Density-matrix bounds for InH₃ along its umbrella motion at In, (6e, 7o)

The model geometry is planar D3h, with these bond lengths in Å: each In–H 1.73. The three bonds of In make equal angles θ with a plane through it, and are tilted rigidly, at fixed azimuths, to θ = 0°, 10°, 15°, 20°, 25°, 30° and 40°. At each point H is the Coulomb Hamiltonian of 6 electrons in the 7 natural orbitals of a ¹A′ CASSCF/def2-SVP (core potential on In) solution, with 9 inner orbitals (6 a′, 3 a″) kept full. This finite model is defined by its integrals in double precision, and its lower bounds say nothing about the continuum.

Orbitals at 10° (Cs labels; main atomic weights; outer means beyond the valence shells):
1 (a′): σ(In–H); In 5s 52%, H2/H3 1s 28%
2 (a′): σ(In–H1); In 5p 38%, H1 1s 38%
3 (a″): σ(In–H2, In–H3); H2/H3 1s 61%, In 5p 38%
4 (a′): σ*(In–H); In 5s 45%, H2/H3 1s 33%
5 (a″): σ*(In–H2, In–H3); In 5p 56%, H2/H3 1s 38%
6 (a′): σ*(In–H1); In 5p 56%, H1 1s 24%
7 (a′): outer In d

E(θ) is H's lowest singlet eigenvalue, in millihartree (mEh) from −190.896 hartree. The correlation energy will mean its depth below the restricted Hartree–Fock solution of H that is reached from Φ, the closed-shell determinant of these orbitals with most weight in that state. How do the lower bounds hold up along this path, and do MP2 or coupled cluster fall below them?

Energy bounds are rounded outwards (lower ones down, upper ones up), and MP2, CCSD and CCSD(T) energies towards E. The bounds' gaps, and the percentages that follow, come from the printed numbers.

⟨H⟩ is linear in the one- and two-electron density matrices (the moments), so its minimum under conditions that every state obeys is a lower bound, here certified in interval arithmetic. The minimizing moments are called the optimum. With annihilators a, occupations n = a†a and their total N, ⟨B†B⟩ ≥ 0 for any linear combination B of monomials aa (D), a†a† (Q) or a†a (G). For aaa (T1) or a†aa (T2), the three-electron terms cancel in ⟨B†B + BB†⟩ ≥ 0. The moments are spin-invariant, and obey the sum rules ⟨X(N − 6)⟩ = ⟨XS_z⟩ = 0 for X = 1 or a†a.

Full CI gives the trial state Ψ (¹A′), which is numerically exact, so the gaps below are the lower bounds' own slack.
θ | natural occupations | weight of Φ | correlation energy | E ≤
0° | 1.98 1.97 1.97 0.04 0.02 0.02 0.00 | 0.96 | 49.4 | −58.040
10° | 1.98 1.96 1.96 0.05 0.02 0.02 0.00 | 0.95 | 50.7 | −51.223
15° | 1.98 1.96 1.96 0.05 0.02 0.02 0.00 | 0.95 | 52.3 | −42.728
20° | 1.98 1.96 1.96 0.05 0.03 0.03 0.00 | 0.95 | 54.6 | −30.847
25° | 1.97 1.95 1.95 0.06 0.03 0.03 0.00 | 0.94 | 57.7 | −15.524
30° | 1.97 1.95 1.95 0.06 0.03 0.03 0.00 | 0.93 | 61.6 | 3.382
40° | 1.96 1.93 1.93 0.09 0.05 0.05 0.00 | 0.91 | 72.4 | 53.143

Lower bounds, with each gap as a share of the correlation energy:
θ | DQ | DQG | DQG+T1 | DQG+T1+T2
0° | −95.2 (75%) | −62.56 (9.1%) | −59.000 (1.9%) | −58.078 (0.077%)
10° | −89.0 (75%) | −55.65 (8.7%) | −52.158 (1.8%) | −51.261 (0.075%)
15° | −81.6 (74%) | −47.10 (8.4%) | −43.654 (1.8%) | −42.765 (0.071%)
20° | −71.9 (75%) | −35.26 (8.1%) | −31.804 (1.8%) | −30.886 (0.071%)
25° | −60.5 (78%) | −20.08 (7.9%) | −16.577 (1.8%) | −15.568 (0.076%)
30° | −47.5 (83%) | −1.37 (7.7%) | 2.160 (2.0%) | 3.329 (0.086%)
40° | −19.8 (101%) | 47.86 (7.3%) | 51.326 (2.5%) | 53.055 (0.12%)
mean seconds | 0.2 | 0.3 | 0.7 | 3.7

Next is the DQG optimum, uncertified. An eigenvalue is the least value of a condition's mean square over B with coefficients of norm 1 (– if above −10⁻⁵).
θ | DQG gap | largest difference from Ψ's occupations | T1 eigenvalue | T2 eigenvalue | gap closed by T1
0° | 4.52 | 0.0044 | −0.0073 | −0.010 | 79%
10° | 4.427 | 0.0041 | −0.0071 | −0.010 | 79%
15° | 4.372 | 0.0039 | −0.0067 | −0.0097 | 79%
20° | 4.413 | 0.0041 | −0.0062 | −0.0092 | 78%
25° | 4.556 | 0.0051 | −0.0057 | −0.0087 | 77%
30° | 4.752 | 0.0059 | −0.0057 | −0.0086 | 74%
40° | 5.283 | 0.010 | −0.0070 | −0.010 | 66%

At 10°, Ψ has the leading weights |2220000⟩ 0.955, |1121010⟩ 0.0058, |2022000⟩ 0.0054 (digits are occupations of that point's natural orbitals, in order). The DQG optimum violates T1, for example on orbitals 1 [σ(In–H)], 2 [σ(In–H1)], 4 [σ*(In–H)] and 6 [σ*(In–H1)]. Take B₁ = a₄↓a₂↑a₁↑ and B₂ = a₆↓a₂↑a₁↑ (braces are anticommutators).
rounded mean of | Ψ | DQG
{B₁†, B₁} = n₁↑n₂↑n₄↓ + (1−n₁↑)(1−n₂↑)(1−n₄↓) = 1 − n₁↑ − n₂↑ − n₄↓ + n₁↑n₂↑ + n₁↑n₄↓ + n₂↑n₄↓ | 0.0089 | 0.0100
{B₂†, B₂} = n₁↑n₂↑n₆↓ + (1−n₁↑)(1−n₂↑)(1−n₆↓) | 0.0022 | 0.0002
{B₁†, B₂} = [n₁↑n₂↑ − (1−n₁↑)(1−n₂↑)]a†₄↓a₆↓ = −(1 − n₁↑ − n₂↑)a†₄↓a₆↓ | 0.0041 | 0.0037
In the last column the cross term's size exceeds the Cauchy–Schwarz limit √(0.0100×0.0002) = 0.0014. For B = B₁ − 2B₂, ⟨B†B + BB†⟩ = 0.0100 + 4×0.0002 − 4×0.0037 = −0.0040, against 0.0013 in Ψ. Alone, this 2×2 block gives E ≥ −55.61, closing 0.9% of the gap.

That optimum also violates T2, for example on orbitals 4 [σ*(In–H)], 5 [σ*(In–H2, In–H3)] and 6 [σ*(In–H1)]. Take B₁ = a†₄↓a₆↑a₅↑ and B₂ = a†₅↓a₆↑a₄↑.
rounded mean of | Ψ | DQG
{B₁†, B₁} = (1−n₄↓)n₅↑n₆↑ + n₄↓(1−n₅↑)(1−n₆↑) = n₄↓ − n₄↓n₅↑ − n₄↓n₆↑ + n₅↑n₆↑ | 0.0121 | 0.0132
{B₂†, B₂} = n₄↑(1−n₅↓)n₆↑ + (1−n₄↑)n₅↓(1−n₆↑) | 0.0048 | 0.0017
{B₁†, B₂} = −[n₆↑ + (1−n₆↑)]a†₅↑a†₅↓a₄↓a₄↑ = −a†₅↑a†₅↓a₄↓a₄↑ | −0.0060 | −0.0066
In the last column the cross term's size exceeds the Cauchy–Schwarz limit √(0.0132×0.0017) = 0.0047. For B = B₁ + 2B₂, ⟨B†B + BB†⟩ = 0.0132 + 4×0.0017 − 4×0.0066 = −0.0064, against 0.0073 in Ψ. Alone, this 2×2 block gives E ≥ −55.62, closing 0.7% of the gap.

At 40°, where the DQG gap is largest in mEh, Ψ has the leading weights |2220000⟩ 0.912, |1211010⟩ 0.012, |1121100⟩ 0.011. The DQG optimum violates T1, for example on orbitals 1 [σ(In–H)], 3 [σ(In–H1)], 4 [σ*(In–H)], 5 [σ*(In–H2, In–H3)] and 6 [σ*(In–H1)]. Take B₁ = a₆↑a₅↑a₃↓ and B₂ = a₅↑a₄↑a₁↓.
rounded mean of | Ψ | DQG
{B₁†, B₁} = n₃↓n₅↑n₆↑ + (1−n₃↓)(1−n₅↑)(1−n₆↑) = 1 − n₃↓ − n₅↑ − n₆↑ + n₃↓n₅↑ + n₃↓n₆↑ + n₅↑n₆↑ | 0.0181 | 0.0245
{B₂†, B₂} = n₁↓n₄↑n₅↑ + (1−n₁↓)(1−n₄↑)(1−n₅↑) | 0.0068 | 0.0019
{B₁†, B₂} = −[n₅↑ + (1−n₅↑)]a†₃↓a†₆↑a₄↑a₁↓ = −a†₃↓a†₆↑a₄↑a₁↓ | −0.0096 | −0.0116
In the last column the cross term's size exceeds the Cauchy–Schwarz limit √(0.0245×0.0019) = 0.0068. For B = B₁ + 2B₂, ⟨B†B + BB†⟩ = 0.0245 + 4×0.0019 − 4×0.0116 = −0.0143, against 0.0069 in Ψ. Alone, this 2×2 block gives E ≥ 47.95, closing 1.7% of the gap.

That optimum also violates T2, for example on orbitals 1 [σ(In–H)], 2 [σ(In–H2, In–H3)] and 3 [σ(In–H1)]. For B = a†₁↓a₃↑a₂↑, {B†, B} = (1−n₁↓)n₂↑n₃↑ + n₁↓(1−n₂↑)(1−n₃↑) = n₁↓ − n₁↓n₂↑ − n₁↓n₃↑ + n₂↑n₃↑ has the mean 0.0067 in Ψ, but −0.0019 in that optimum. Alone, this inequality gains next to nothing.

MP2, CCSD (iterated from the CISD amplitudes) and CCSD(T) are floating-point values for the same H, on the restricted Hartree–Fock solution that Φ relaxes to.
θ | HOMO–LUMO gap (hartree) | MP2 | CCSD | CCSD(T)
0° | 0.73 | −40.6 | −57.70 | −57.929
10° | 0.72 | −33.2 | −50.89 | −51.114
15° | 0.69 | −23.9 | −42.40 | −42.623
20° | 0.66 | −10.9 | −30.53 | −30.747
25° | 0.61 | 5.9 | −15.21 | −15.429
30° | 0.56 | 26.7 | 3.70 | 3.468
40° | 0.45 | 81.7 | 53.49 | 53.198
All the values shown lie above the upper bounds, and so above E.

One point's lower bound and another's upper bound enclose E(40°) − E(0°), which the trial energies put at 111.183.
conditions | at least | at most | width over that
DQG | 47.86 − (−58.040) = 105.9 | 53.143 − (−62.56) = 115.703 | 8.8%
DQG+T1 | 51.326 − (−58.040) = 109.366 | 53.143 − (−59.000) = 112.143 | 2.5%
DQG+T1+T2 | 53.055 − (−58.040) = 111.095 | 53.143 − (−58.078) = 111.221 | 0.11%
DQG proves that 0° is the lowest of these points in this orbital space, whereas DQ cannot rule out 10°, 15°, 20° or 25°.